Replacing the long-range repulsion in an acyclic C₁₀H₁₂ non-Kekulé diradical by a short-range lower bound

The molecule is C₁₀H₁₂, with the SMILES [CH2]C(=C)C(=C)C=C([CH2])C=C. Its 10 carbons, numbered in that order, have one π orbital each, and the nine bonds are 1–2–3, 4–5, 6–7–8, 9–10, 2–4, 4–6 and 7–9. The Hamiltonian is H = −t Σ hᵢⱼ + U Σ nᵢ↑nᵢ↓ + Σ Vᵢⱼ(nᵢ − 1)(nⱼ − 1), where hᵢⱼ = Σσ (c†ᵢσ cⱼσ + h.c.) hops along a bond. Here t = 2.4 eV and U = 8 eV. The geometry is idealized as flat, with bonds of 1.4 Å and 120° angles; 1–2–4–5, 2–4–6–7, 4–6–7–9 and 6–7–9–10 are trans. The last sum has each pair of atoms once. At r Å apart, Vᵢⱼ is the screened form U/(2√(1 + 0.6117r²)) rounded to 0.01 eV, which at the shortest distances gives 2.70 eV at 1.40 Å, 1.87 eV at 2.42 Å and 1.66 eV at 2.80 Å.

E₀ is the lowest energy of this finite Pariser–Parr–Pople model with 10 π electrons. How much of the repulsion can a short-range model keep, while staying below it as an operator?

Bounds are rounded outwards (lower ones down, upper ones up), and the uniform repulsion W is rounded down. Errors come from the printed numbers.

Up to one-body terms the repulsion is ½Σᵢⱼ Vᵢⱼnᵢnⱼ, with Vᵢᵢ = U. Some of its rows are:
atom 1: 8.00, 2.70, 1.87, 1.87, 1.31, 1.66, 1.16, 0.98, 0.98, 0.78
atom 2: 2.70, 8.00, 2.70, 2.70, 1.87, 1.87, 1.31, 1.16, 1.02, 0.82
atom 3: 1.87, 2.70, 8.00, 1.87, 1.66, 1.31, 1.02, 0.98, 0.82, 0.69
atom 4: 1.87, 2.70, 1.87, 8.00, 2.70, 2.70, 1.87, 1.66, 1.31, 1.02
atom 5: 1.31, 1.87, 1.66, 2.70, 8.00, 1.87, 1.66, 1.87, 1.16, 0.98
atom 6: 1.66, 1.87, 1.31, 2.70, 1.87, 8.00, 2.70, 1.87, 1.87, 1.31
atom 7: 1.16, 1.31, 1.02, 1.87, 1.66, 2.70, 8.00, 2.70, 2.70, 1.87
atom 8: 0.98, 1.16, 0.98, 1.66, 1.87, 1.87, 2.70, 8.00, 1.87, 1.66

Put xᵢ = nᵢ − 1, so that Σxᵢ = 0; all eigenvalues below are on such neutral vectors. If V − W is positive semidefinite on them, dropping ½x·(V − W)x can only lower the energy. This is Onsager's argument, and it leaves the repulsion W and a one-body potential. The simpler model's ground state, tried in the full H, also gives an upper bound. A uniform on-site W can be as large as V's least eigenvalue, 4.643 eV, whose charge pattern is (0.20, −0.49, 0.17, 0.57, −0.20, −0.40, 0.36, −0.12, −0.15, 0.06). With W = 4.64 eV, the dropped term's mean in H's numerical ground state is spread over V's eigenvectors as follows.

eigenvalue v | ⟨x²⟩ along it | ½(v − 4.64)⟨x²⟩
4.643 | 0.5359 | 0.001
4.763 | 0.5154 | 0.032
5.136 | 0.4455 | 0.110
5.327 | 0.4265 | 0.147
5.926 | 0.2517 | 0.162
6.228 | 0.1587 | 0.126
6.614 | 0.2478 | 0.245
7.646 | 0.0833 | 0.125
10.685 | 0.0368 | 0.111

A small semidefinite program then chooses, for each of three ranges, a W that is positive semidefinite on neutral vectors and makes that mean nearly least, and V − W ⪰ 0 is checked exactly after rounding. The table has each entry where some W isn't 0.

atom or pair | V | W on-site | W up to one bond | W up to two bonds
1 | 8.00 | 5.85 | 5.71 | 6.16
2 | 8.00 | 4.10 | 5.21 | 5.90
3 | 8.00 | 5.84 | 5.96 | 6.21
4 | 8.00 | 4.43 | 5.47 | 6.32
5 | 8.00 | 5.17 | 5.47 | 5.72
6 | 8.00 | 4.88 | 5.24 | 5.86
7 | 8.00 | 4.29 | 5.38 | 6.10
8 | 8.00 | 5.26 | 5.79 | 5.41
9 | 8.00 | 4.65 | 5.77 | 6.09
10 | 8.00 | 5.44 | 6.38 | 6.71
1–2 | 2.70 | 0 | 0.28 | 0.82
2–3 | 2.70 | 0 | 0.39 | 0.90
2–4 | 2.70 | 0 | 0.38 | 1.02
4–5 | 2.70 | 0 | 0.46 | 0.93
4–6 | 2.70 | 0 | 0.40 | 0.90
6–7 | 2.70 | 0 | 0.35 | 0.81
7–8 | 2.70 | 0 | 0.54 | 0.56
7–9 | 2.70 | 0 | 0.42 | 0.99
9–10 | 2.70 | 0 | 0.89 | 1.16
1–3 | 1.87 | 0 | 0 | 0.38
1–4 | 1.87 | 0 | 0 | 0.43
2–5 | 1.87 | 0 | 0 | 0.14
2–6 | 1.87 | 0 | 0 | 0.12
3–4 | 1.87 | 0 | 0 | 0.47
4–7 | 1.87 | 0 | 0 | 0.27
5–6 | 1.87 | 0 | 0 | 0.14
6–8 | 1.87 | 0 | 0 | −0.08
6–9 | 1.87 | 0 | 0 | 0.24
7–10 | 1.87 | 0 | 0 | 0.49
8–9 | 1.87 | 0 | 0 | −0.09

Each interacting model's energy is certified by Barta's inequality in Lieb's cone of spin-reflection-positive states, in about 0.5 s. The best determinant found, which breaks spin symmetry with |n↑ − n↓| up to 0.74, gives −15.143 eV, which is 1.577 eV above the last row's upper bound. Errors are measured from that bound, as shares of this correlation energy.

W | largest eigenvalue of V − W | dropped term's mean in H's state | Σ⟨nᵢ↑nᵢ↓⟩ in the simpler model | E₀ ≥ | E₀ ≤ | lower bound's error
none (Hartree) | 10.69 | 7.326 | degenerate | −26.544 | – | 623%
uniform on-site | 6.05 | 1.059 | 1.48 | −17.855 | −16.636 | 72%
on-site | 5.77 | 0.761 | 1.43 | −17.527 | −16.670 | 51%
up to one bond | 4.18 | 0.355 | 1.39 | −17.088 | −16.706 | 23%
up to two bonds | 2.90 | 0.220 | 1.38 | −16.946 | −16.714 | 14%
all of V | 0.00 | 0.000 | 1.35 | −16.721 | −16.720 | –

Cutting V off in the fluctuations x, while keeping the one-body potential, isn't safe. Taking U alone or U and the bonds' Vᵢⱼ as W leaves least eigenvalues of −3.36 and −3.93 eV in V − W, and gives energies of about −13.680 and −16.534 eV, both above E₀.